Free energy of a sixteen-vertex model on the square lattice

Each edge of the infinite square lattice is empty (0) or carries a bond (1). A vertex has Boltzmann weight 1 with no bond, two bonds in line or three bonds; 2 with four bonds; and is otherwise forbidden. Bound κ = lim Z^(1/N), where Z sums these weights on a rectangle of N vertices, with the outgoing edges free. The free energy per vertex is −kT ln κ.

Bounds are rounded outwards (lower ones down, upper ones up), and the gaps between them come from the printed numbers.

Let λₙ and μₙ be the growth factors of Z per row on an open strip and on a cylinder, with rows of n vertices. Building Z column by column instead uses a matrix S that is symmetric, because the weights are mirror symmetric. Rayleigh's principle for S, with half of a strip as trial vector, gives κ^(n−m) ≥ λₙ/λₘ for even m < n, and tr Sⁿ gives κⁿ ≤ μₙ for even n (Calkin–Wilf).

Each growth factor is the top eigenvalue of a transfer matrix T, in which a row stands for the n edges that lead to the next. Rows equivalent under spatial symmetry form one class. Entry (i, j) sums the weights of all rows of class j that can follow one of class i. Rows that are forbidden, or that nothing can follow, are left out.

With no vertices a row is one free edge, so λ₀ = 2.
Strip of 1, on 0, 1: T = [2 1; 1 5], so λ₁ = (7 + √13)/2 ≈ 5.3028.
Strip of 2, on 00, 01, 11: T = [2 2 1; 1 6 3; 1 6 13] has the characteristic factor x³ − 21x² + 95x − 100, so λ₂ ≈ 15.173.
Cylinder of 2, joined both ways round, on 00, 01, 11: T = [2 2 1; 1 4 2; 1 4 7] has the characteristic factor x³ − 13x² + 39x − 30, so μ₂ ≈ 9.0614.
Strip of 3, on 000, 001, 010, 011, 101, 111: T = [2 2 1 2 1 1; 1 6 1 4 3 3; 1 2 5 6 1 2; 1 4 3 15 3 8; 1 6 1 6 13 9; 1 6 2 16 9 34] maps (11, 28, 23, 65, 72, 186) to (489, 1236, 1016, 2871, 3202, 8237), so 1236/28 ≤ λ₃ ≤ 3202/72. Numerically, λ₃ ≈ 44.280.
Cylinder of 3, on 000, 001, 011, 111: T = [2 3 3 1; 1 5 5 2; 1 5 11 5; 1 6 15 18] maps (3, 5, 10, 24) to (75, 126, 258, 615), so 75/3 ≤ μ₃ ≤ 258/10. Numerically, μ₃ ≈ 25.642.
Strip of 4, on 0000, 0001, 0010, 0011, 0101, 0110, 0111, 1001, 1011, 1111: T = [2 2 2 2 2 1 2 1 2 1; 1 6 2 4 4 1 4 3 6 3; 1 2 6 4 4 3 5 1 3 2; 1 4 4 14 5 2 10 3 11 8; 1 4 4 5 14 3 11 3 11 6; 1 2 6 4 6 13 16 1 4 5; 1 4 5 10 11 8 39 3 14 21; 1 6 2 6 6 1 6 13 18 9; 1 6 3 11 11 2 14 9 43 24; 1 6 4 16 12 5 42 9 48 89] maps (2, 5, 4, 11, 10, 9, 25, 13, 28, 71) to (263, 653, 511, 1425, 1308, 1137, 3231, 1637, 3668, 9219), so 1637/13 ≤ λ₄ ≤ 263/2. Numerically, λ₄ ≈ 129.88.
Cylinder of 4, on 0000, 0001, 0011, 0101, 0111, 1111: T = [2 4 4 2 4 1; 1 6 6 3 7 2; 1 6 12 4 14 5; 1 6 8 8 14 4; 1 7 14 7 32 13; 1 8 20 8 52 47] maps (16, 27, 54, 50, 115, 278) to (1194, 2013, 4026, 3732, 8605, 20758), so 2013/27 ≤ μ₄ ≤ 8605/115. Numerically, μ₄ ≈ 74.712.

Each eigenvalue lies between a Rayleigh quotient and the largest ratio (Tv)ᵢ/vᵢ of a positive vector (Collatz–Wielandt), and what follows uses those enclosures unrounded, or the exact values. The table skips some odd n, takes the best m, and gives the least gap so far in ln κ over the estimated entropy, Δ ≈ 0.744 per vertex.
n | m | κ ≥ | κ ≤ | gap/Δ | time
1 | 0 | 2.6513 | – | – | <0.01 s
2 | 0 | 2.7543 | 3.0103 | 12% | <0.01 s
3 | 2 | 2.9182 | – | 4.2% | <0.01 s
4 | 2 | 2.9256 | 2.9401 | 0.66% | <0.01 s
5 | 4 | 2.9368 | – | 0.15% | <0.01 s
6 | 4 | 2.93737 | 2.93828 | 0.042% | <0.01 s
8 | 6 | 2.938159 | 2.938219 | 0.0027% | <0.01 s
10 | 8 | 2.9382121 | 2.9382161 | 0.00018% | <0.01 s
12 | 10 | 2.93821565 | 2.93821592 | 1.2×10⁻⁵% | 0.03 s
14 | 12 | 2.938215889 | 2.938215907 | 8.2×10⁻⁷% | 0.2 s

Altogether 1.0778025566 ≤ ln κ ≤ 1.0778025628. With all weights raised to the powers 1 ∓ 0.0002, μ₁₄ gives κ ≤ 2.938020010 and κ ≤ 2.938411841. As ln κ is convex in that power, chords to κ ≥ 2.938215889 bound its slope, the mean log weight per vertex: 0.33334 ≤ ⟨ln w⟩ ≤ 0.33345. So the entropy has 0.74435 ≤ ln κ − ⟨ln w⟩ ≤ 0.74447.